Necessary and sufficient conditions for the well e^(−r) + 2e^(−6r) to bind

In the continuum in three dimensions, H = −∇² − g v(r) (ħ = 1, mass ½), with v(r) = e^(−r) + 2e^(−6r). For angular momenta ℓ = 0, 1, 2, 4, 5, 6 and 10, bound the coupling at which the first bound state appears.

Bounds and their coefficients are rounded outwards (lower bounds down, sufficient couplings up). The table of lower bounds and the errors come from the printed numbers.

With t = ln r and λ = ℓ + ½, a sector binds exactly when some w(t), which stands for √r times the radial function, has ∫(w′² + λ²w²) dt < g∫q w² dt, where q = r²v. Hölder's inequality and the sharp Sobolev inequality on the line then require g^p I(p) ≥ C(2λ)^(2p−1), with I(p) = ∫q^p dt and C = p^p Γ(p)²/((p − 1)^(p−1) Γ(2p)) (Glaser–Martin–Grosse–Thirring). p = 1 is Bargmann's condition.

I(1) = ∫ [r e^(−r) + 2r e^(−6r)] dr = 1 + 1/18 = 19/18 ≈ 1.05556, so g ≥ 36λ/19
I(5/4) = ∫ r^(3/2) (e^(−r) + 2e^(−6r))^(5/4) dr ≈ 0.796667, so g ≥ 3.0927λ^(6/5)
I(3/2) = ∫ r²(e^(−r) + 2e^(−6r))^(3/2) dr ≈ 0.616241, so g ≥ 3.5265λ^(4/3)
I(2) = ∫ [r³e^(−2r) + 4r³e^(−7r) + 4r³e^(−12r)] dr = 3/8 + 24/2401 + 1/864 = 801061/2074464 ≈ 0.386153, so g ≥ 3.7163λ^(3/2)
I(3) = ∫ [r⁵e^(−3r) + 6r⁵e^(−8r) + 12r⁵e^(−13r) + 8r⁵e^(−18r)] dr = 40/243 + 45/16384 + 1440/4826809 + 5/177147 ≈ 0.167682, so g ≥ 3.5017λ^(5/3)
I(4) = ∫ [r⁷e^(−4r) + 8r⁷e^(−9r) + 24r⁷e^(−14r) + 32r⁷e^(−19r) + 16r⁷e^(−24r)] dr ≈ 0.0779331, so g ≥ 3.2475λ^(7/4)
I(6) = ∫ [r¹¹e^(−6r) + 12r¹¹e^(−11r) + 60r¹¹e^(−16r) + 160r¹¹e^(−21r) + 240r¹¹e^(−26r) + 192r¹¹e^(−31r) + 64r¹¹e^(−36r)] dr ≈ 0.0184996, so g ≥ 2.9011λ^(11/6)
p → ∞ is Hardy's bound. q peaks at r ≈ 2.00, where dq/dr = −r(r − 2)e^(−r) − 4r(3r − 1)e^(−6r) vanishes, and q ≤ 0.5414 gives g ≥ 1.8470λ².

The resulting lower bounds on g are:
ℓ | p = 1 | 5/4 | 3/2 | 2 | 3 | 4 | 6 | ∞
0 | 0.947 | 1.346 | 1.399 | 1.313 | 1.10 | 0.965 | 0.814 | 0.461
1 | 2.84 | 5.03 | 6.05 | 6.82 | 6.88 | 6.60 | 6.10 | 4.15
2 | 4.73 | 9.28 | 11.9 | 14.6 | 16.12 | 16.14 | 15.56 | 11.5
4 | 8.52 | 18.8 | 26.1 | 35.4 | 42.9 | 45.15 | 45.721 | 37.4
5 | 10.4 | 23.9 | 34.2 | 47.9 | 60.0 | 64.1 | 66.053 | 55.8
6 | 12.3 | 29.2 | 42.7 | 61.5 | 79.2 | 85.9 | 89.72 | 78.0
10 | 19.8 | 51.9 | 81.0 | 126 | 176 | 198 | 216.1 | 203

As v never rises, the s wave also needs √g ∫√v dr ≥ π/2 (Calogero–Cohn), and ∫√v dr ≈ 2.15160 gives g ≥ 0.53. Martin's s-wave condition is g² ∫v dr ∫r²v dr ≥ 1. Here ∫v dr = 1 + 1/3 = 4/3 ≈ 1.33333 and ∫r²v dr = 2 + 1/54 = 109/54 ≈ 2.01852, so g ≥ 0.60.

Any trial w gives a sufficient coupling, the left side's integral over the right's. Calogero's has a kink at r = R, and the Sobolev optimizers are smooth.
ℓ = 0: √min(r/R, R/r) with R = 1.8 gives 1/0.60713, or 1.65. √sech(ln(r/1.6)) gives (3π/8)/0.833697, or 1.4132.
ℓ = 1: min(r/R, R/r)^(3/2) with R = 1.9 gives 3/0.30958, or 9.70. sech²(3 ln(r/1.7)/4) gives (24/5)/0.679198, or 7.068.
ℓ = 2: min(r/R, R/r)^(5/2) with R = 1.9 gives 5/0.20233, or 24.8. sech²(5 ln(r/1.9)/4) gives 8/0.490279, or 16.318.
ℓ = 4: min(r/R, R/r)^(9/2) with R = 2 gives 9/0.11753, or 76.6. sech⁵(9 ln(r/1.9)/10) gives (1536/77)/0.434636, or 45.896.
ℓ = 5: min(r/R, R/r)^(11/2) with R = 2 gives 11/0.096882, or 113.6. sech⁵(11 ln(r/1.9)/10) gives (512/21)/0.368343, or 66.191.
ℓ = 6: min(r/R, R/r)^(13/2) with R = 2 gives 13/0.082339, or 157.9. sech⁸(13 ln(r/1.9)/16) gives (32768/935)/0.387541, or 90.44.
ℓ = 10: min(r/R, R/r)^(21/2) with R = 2 gives 21/0.051331, or 410. sech⁸(21 ln(r/2)/16) gives (688128/12155)/0.252968, or 223.80.

A validated node count gives the true thresholds, and relative errors are measured from the middle of its interval. The table has them for the better upper bound and for the best finite p above. Its last columns share out the latter's loss, unless that is negligible, between the two inequalities, in the true state (uncertified).
ℓ | between | upper bound's error | p | its error | Hölder's share | Sobolev's
0 | 1.41074 and 1.41075 | 0.17% | 3/2 | 0.83% | 84% | 16%
1 | 6.9924 and 6.9925 | 1.1% | 3 | 1.6% | 64% | 36%
2 | 16.2501 and 16.2502 | 0.42% | 4 | 0.68% | 62% | 38%
4 | 45.8214 and 45.8215 | 0.16% | 6 | 0.22% | 61% | 39%
5 | 66.1423 and 66.1424 | 0.074% | 6 | 0.14% | 67% | 33%
6 | 90.155 and 90.156 | 0.32% | 6 | 0.48% | 57% | 43%
10 | 223.141 and 223.142 | 0.30% | 6 | 3.2% | 53% | 47%